Weighted clusters for the spin-1/2 J–Q model on the stacked martini lattice, J = (1, 1, 1, 1), Q = 0.5

Spins 1/2 sit on the infinite stacked martini lattice (identical layers directly above each other). Its 3D cell has four sites (A1 to A3, B), and B(0,−1,0) is B shifted by (0,−1,0) cells. Each cell's ten bonds form four symmetry classes:
class 1, J₁ = 1: A1–A2, A1–A3, A2–A3 (in a layer, making triangles)
class 2, J₂ = 1: A1–B(0,−1,0), A2–B(−1,0,0), A3–B (in a layer, making three-arm stars)
class 3, J₃ = 1: A1–A1(0,0,1), A2–A2(0,0,1), A3–A3(0,0,1) (between layers, making chains)
class 4, J₄ = 1: B–B(0,0,1) (between layers, making chains)
H = Σ J Sᵢ·Sⱼ − Q Σ R counts each bond once, with Q = 0.5 and ħ = 1. Each cell has a term R on the rings A1–A1(0,0,1)–A2(0,0,1)–A2, A1–A1(0,0,1)–A3(0,0,1)–A3 and A2–A2(0,0,1)–A3(0,0,1)–A3. On a ring 1–2–3–4, R = Π₁₂Π₃₄ + Π₁₄Π₂₃, with the singlet projector Πᵢⱼ = 1/4 − Sᵢ·Sⱼ. Bound the ground-state energy per site, e.

Bounds are rounded outwards (lower ones down, upper ones up). Unless stated otherwise, gaps and percentages come from the printed numbers.

Let c₁, c₂, c₃, c₄ be the means of ⟨S·S⟩ over each class and r that of ⟨R⟩ over the rings. Then e = 0.75 c₁ + 0.75 c₂ + 0.75 c₃ + 0.25 c₄ − 0.375 r. One bond has S·S = −3/4, 1/4 at total spin 0, 1, with levels −0.75, 0.25. R lies between 0 and 3/2. Term by term, e ≥ −(13/4) × 0.75 = −2.4375.

Any state bounds e from above. These repeat a unit along the given cell vectors, perhaps with commuting or disjoint gates on top, so that interval arithmetic can evaluate them on the infinite lattice.
optimized unit | repeated by | e ≤
16 unentangled spins | (1,0,1) (1,−2,0) (0,0,2) | −0.6668
one 16-site cluster | (1,0,0) (0,1,1) (0,0,4) | −0.8671
one 16-site cluster joined by four 4-site gates | (1,0,0) (0,1,1) (0,0,4) | −0.9109

For Anderson's cluster bound, spread one cell's total couplings, 3 for c₁, 3 for c₂, 3 for c₃, 1 for c₄ and −1.5 for r, over the matching terms in a cluster, to make an operator W. Averaged over its symmetry copies, ⟨W⟩ = 4e in the ground state, so e ≥ λ/4 for its lowest eigenvalue λ. The weights can be tuned, and other terms added with weights that cancel over equivalent places, since neither changes that average. These are five of 28 clusters tried with tuned weights, each the best trade-off of bound and simplicity in its size range, except III, picked as a weaker contrast:
I, a class-3 bond with six of its eight neighbours: A1, A1(0,0,1), B(0,−1,0), B(0,−1,1), A2, A2(0,0,1), A3, A1(0,0,−1)
II, a class-3 bond with seven of its eight neighbours and one further site: A1, A1(0,0,1), B(0,−1,0), B(0,−1,1), A2, A2(0,0,1), A3, A3(0,0,1), A1(0,0,−1), B(0,−1,−1)
III, a square with six of its ten neighbours and two further sites: A1, A2, A2(0,0,1), A1(0,0,1), A3, A3(0,0,1), B, B(0,0,1), B(−1,0,0), B(0,−1,0), B(−1,0,1), B(0,−1,1)
IV, a class-3 bond with its eight neighbours and three further sites: A1, A1(0,0,1), B(0,−1,0), B(0,−1,1), A2, A2(0,0,1), A3, A3(0,0,1), A1(0,0,−1), A1(0,0,2), B(0,−1,−1), A2(0,0,−1), A3(0,0,−1)
V, A1 with its five neighbours and ten further sites: A1, B(0,−1,0), A2, A3, A1(0,0,1), A1(0,0,−1), B(0,−1,1), B(0,−1,−1), A3(0,−1,0), A2(1,−1,0), A1(0,0,2), A1(0,0,−2), A2(0,0,1), A2(0,0,−1), A3(0,0,1), A3(0,0,−1)

The table has certified lower bounds on e, with the number of free weights in brackets. The gap is from a row's best bound to the best trial state's energy, relative to 0.8640, that state's depth below the infinite-temperature energy −0.046875.
cluster | sites | bonds by class | equal weights | tuned weights | added pair terms | added four-site terms | gap | seconds
I | 8 | 4+2+3+1 | −1.3321 | −1.1214 (6) | −1.1052 (17) | −1.0913 (100) | 21% | 0.6
II | 10 | 6+3+4+2 | −1.3878 | −1.0845 (9) | −1.0680 (19) | −1.0574 (139) | 17% | 4
III | 12 | 6+6+3+3 | −1.3630 | none free | none free | none free | 52% | 0.1
IV | 13 | 9+3+7+2 | −1.1994 | −1.0525 (15) | −1.0358 (38) | not run | 14% | 6
V | 16 | 9+5+8+2 | −1.0995 | −1.0146 (8) | −0.9971 (22) | not run | 10% | 29
On V, tuned weights close 45% of the gap from −1.0995 and added pair terms 9.3%. The 10 sites of II beat the 12 of III by 0.3056.

Number the sites of V from 1 to 16. Each row's terms share its weight evenly.
for | terms | equal weight | mean in a ground state of that W | tuned weight
c₁ | 1–3, 1–4 | 2/3 | −0.096 | 0.81
c₁ | 3–4 | 1/3 | −0.311 | 0.55
c₁ | 5–13, 5–15, 6–14, 6–16 | 4/3 | −0.049 | 1.06
c₁ | 13–15, 14–16 | 2/3 | −0.513 | 0.58
c₂ | 1–2 | 0.6 | −0.270 | 1.34
c₂ | 2–9, 2–10 | 1.2 | −0.384 | 0.71
c₂ | 5–7, 6–8 | 1.2 | −0.448 | 0.95
c₃ | 1–5, 1–6 | 0.75 | −0.382 | 2.39
c₃ | 3–13, 3–14, 4–15, 4–16 | 1.5 | −0.413 | −0.77
c₃ | 5–11, 6–12 | 0.75 | −0.316 | 1.38
c₄ | 2–7, 2–8 | 1 | −0.306 | 1
r | 1–5–13–3, 1–5–15–4, 6–1–3–14, 6–1–4–16 | −1 | 0.659 | −1.77
r | 3–13–15–4, 14–3–4–16 | −0.5 | 1.108 | 0.27
Equal weights let c₁ be −0.513 on 13–15 but −0.049 on the equivalent 5–13. Tuning gives these two terms the weights 0.29 and 0.27, and both means become −0.186 in a mixture of the tuned W's lowest states. For total Sᶻ = 1, 2, 3, 4, 5, W's lowest levels are −4.0593, −4.0593, −4.0593, −3.9793, −3.1279, and no other sector goes below the least of them. With these rounded weights, interval Cholesky factorization proves W ≥ −4.0593, so e ≥ −1.0149. The table's −1.0146 comes from a separate certificate, with the weights tuned to seven decimals.

That optimum still tells apart operators that the lattice makes equivalent. Added terms equalize the sets (a), (b) and (c) in turn, each the best of up to four tried, using seven of the 14 further free weights.
set | added terms | mean just before its turn | weight
(a) | S·S on 1–7, 1–8 | 0.192 | −0.11
(a) | S·S on 2–5, 2–6 | 0.193 | −1
(a) | S·S on 7–9, 7–10, 8–9, 8–10 | 0.235 | 0.5
(a) | S·S on 7–11, 8–12 | 0.234 | 0.61
(b) | S·S on 1–9, 1–10 | 0.152 | −0.12
(b) | S·S on 9–10 | 0.250 | 0.12
(c) | S·S on 1–13, 1–14, 1–15, 1–16 | 0.110 | −0.2
(c) | S·S on 3–5, 3–6, 4–5, 4–6 | 0.116 | 0.3
(c) | S·S on 3–15, 3–16, 4–13, 4–14 | 0.096 | −0.49
(c) | S·S on 11–13, 11–15, 12–14, 12–16 | 0.121 | 0.39
The 13 earlier weights are now 0.75, 0.25, 1.56, 0.44, 1.02, 0.98, 1, 2.38, −1.02, 1.64, 1, −1.61, 0.11. With this rounding, W ≥ −4.0000, so e ≥ −1.0000, a gain of 0.0149. With unrounded weights, the three steps bring 70%, 18% and 12% of the gain. The table's −0.9971 comes from a separate certificate, with all 22 free weights tuned to seven decimals.

The best lower bound is the table's entry for V with added pair terms, whose certificate isn't printed. So −0.9971 ≤ e ≤ −0.9109, which is 0.2441 to 0.3303 below the unentangled state's −0.6668. Diagonalizing 16 sites with periods (1,0,1) (1,−1,−1) (0,1,−2) gives an uncertified −0.9926.
uncertified mean | optimum of cluster V | best trial state | difference × coefficient in e
c₁ | −0.1868 | −0.1701 | 0.0125
c₂ | −0.2812 | −0.2447 | 0.0274
c₃ | −0.3728 | −0.3520 | 0.0156
c₄ | −0.3670 | −0.3398 | 0.0068
r | 0.7326 | 0.6693 | 0.0237
The last column adds up to 0.0860, which differs from cluster V's gap of 0.0862 owing to rounding.

Retuning cluster IV, without added terms, at other values of Q gives these bounds, beside some of its uncertified means:
Q | e ≥ | r
−0.1 | −0.7750 | 0.50
0.1 | −0.8562 | 0.59
0.3 | −0.9499 | 0.66
0.7 | −1.1614 | 0.74
0.9 | −1.2746 | 0.77
1.3 | −1.5096 | 0.80
Used as a trial state at another Q, the original ground state has energy e + (−0.75 r)(Q − 0.5), which can't be below that row's bound. Since e ≤ −0.9109, Q = 1.3 gives r ≤ (−1.5096 + 0.9109)/(−0.6) ≤ 0.998 and Q = −0.1 gives r ≥ (−0.7750 + 0.9109)/0.45 ≥ 0.302.